Is there a gap in a four-state chain with the moves 01 ↔ 32 and 03 ↔ 30?

Each site of an infinite chain has the states |0⟩, |1⟩, |2⟩, |3⟩, and H = Σhᵢ, where hᵢ acts on 2 consecutive sites as P₁ + P₂ + P₃, with orthogonal projectors on
P₁: 3|01⟩ − 2|32⟩
P₂: |03⟩ − 2|30⟩
P₃: the span of |10⟩, |21⟩, |31⟩
Bound Δ, the infimum of the positive spectrum over all finite defects and domain walls between zero-energy states.

All bounds are rounded outwards (lower ones down, upper ones up). The percentage width comes from the printed bounds.

The moves conserve the counts N(1) + N(2) and N(1) + N(3). Up to period 3, the repeating patterns on which no term acts are 0, 1, 2, 3, 02, 002 and 022.

Upper bounds. H maps a finite defect in such patterns only to other shapes and positions of it, and any positive level among these is at least Δ. A search of hundreds of defects for low levels gave these examples:
- …111 33 222…, …111 301 222… and …111 031 222… form a closed class, which stays in place. On it 65H = [[20,−30,0], [−30,97,−26], [0,−26,143]]. Here the lowest level is at most 0.1406, a root of 65x³ − 260x² + 263x − 32.
- …222 33 222…, …222 301 222… and …222 031 222… form a closed class, which stays in place. On it 65H = [[20,−30,0], [−30,97,−26], [0,−26,78]]. Here the lowest level is (65 − 7√65)/65 ≤ 0.1318.
- …222 013 222…, …222 323 222…, …222 0101 222… and …222 3201 222… form a closed class, which stays in place. On it 13H = [[13,−6,−6,0], [−6,8,0,−6], [−6,0,31,−6], [0,−6,−6,13]]. Here the lowest level is at most 0.05577, a root of 169x³ − 676x² + 611x − 32.
- …000 13 222… reaches more than 1000 shapes. Keeping 3, 10, 40, 200, 1000 of them, always adding the narrowest neighbour (widths up to 3, 7, 22, 102, 502), and minimizing ⟨H²⟩/⟨H⟩, which ignores zero modes, gives Δ ≤ 0.907, 0.108, 0.04358, 0.04358, 0.04358.

On 3 sites, h₁+h₂ splits the strings on which it acts into connected classes:
001 032 302: [[45,−30,0], [−30,33,−26], [0,−26,52]]/65, characteristic polynomial x(65x² − 130x + 61), eigenvalues 0, (65 − 2√65)/65, (65 + 2√65)/65
003 030 300 (and 1 more with this spectrum): [[1,−2,0], [−2,5,−2], [0,−2,4]]/5, eigenvalues 0, 3/5, 7/5
010 320 (and 1 more with this spectrum): [[22,−6], [−6,4]]/13, characteristic polynomial 13x² − 26x + 4, eigenvalues (13 − 3√13)/13, (13 + 3√13)/13
011 321: [[9,−6], [−6,17]]/13, characteristic polynomial 13x² − 26x + 9, eigenvalues (13 − 2√13)/13, (13 + 2√13)/13
012 322 (and 3 more with this spectrum): [[9,−6], [−6,4]]/13, eigenvalues 0, 1
021 (and 14 more with this spectrum): 1
031 301 332: [[78,−26,0], [−26,97,−30], [0,−30,20]]/65, characteristic polynomial (x − 1)(65x² − 130x + 16), eigenvalues (65 − 7√65)/65, 1, (65 + 7√65)/65
103 130: [[6,−2], [−2,4]]/5, characteristic polynomial 5x² − 10x + 4, eigenvalues (5 − √5)/5, (5 + √5)/5
210 (and 1 more with this spectrum): 2

Lower bounds. Let εₘ be the least nonzero level of m consecutive terms with open ends. Terms more than 1 apart commute, so their products are ≥ 0, and ‖h‖ ≤ 1. Squaring the block and adding its translates, as Knabe did, then gives Δ ≥ (mεₘ − 1)/(m − 1), which no length below makes positive. More flexibly, a semidefinite program makes Σᵢⱼhᵢhⱼ/(m − |i − j|) − γΣhᵢ/m + Y⊗1 − 1⊗Y ≥ 0 on the block, where Y acts on the excited states of m − 1 terms, within each class of strings that they connect. Over all translates Y cancels and only distant products are missing, so H² ≥ γH and Δ ≥ γ.
m | largest matrix | εₘ ≥ | in the class of | unknowns in Y | γ | seconds
2 | 3 | 0.1317 | 031 | 5 | fails (≈ −0.66) | 0.02
3 | 6 | 0.0557 | 0101 | 48 | fails (≈ −0.14) | 0.08
4 | 10 | 0.0464 | 00101 | 307 | 0.0170 | 1
5 | 20 | 0.0443 | 000101 | 1717 | 0.04276 | 6

What mattered at m = 5. Each version of that inequality is limited by a worst block state (uncertified), whose products at distance 0, 1, … add up to about the best γ, in units of its energy. With Y = 0 it has 1, 2, 23, 56, 18% of its energy on successive terms, whereas Y forces equal shares.
version | % of its energy in the leading parts of h | products by distance | γ
Y = 0 | P₃: 56, P₁: 41, P₂: 3 | 1.000, −1.328, 0.186, 0.003, 0.0001 | none
no products beyond distance 1 | P₃: 52, P₁: 48 | 1.000, −1.258 | none
full | P₃: 56, P₁: 42, P₂: 2 | 1.0000, −1.1002, 0.1413, 0.0016, ≈0 | 0.04276

So 0.04276 ≤ Δ ≤ 0.04358, a width of 1.9% of the upper bound.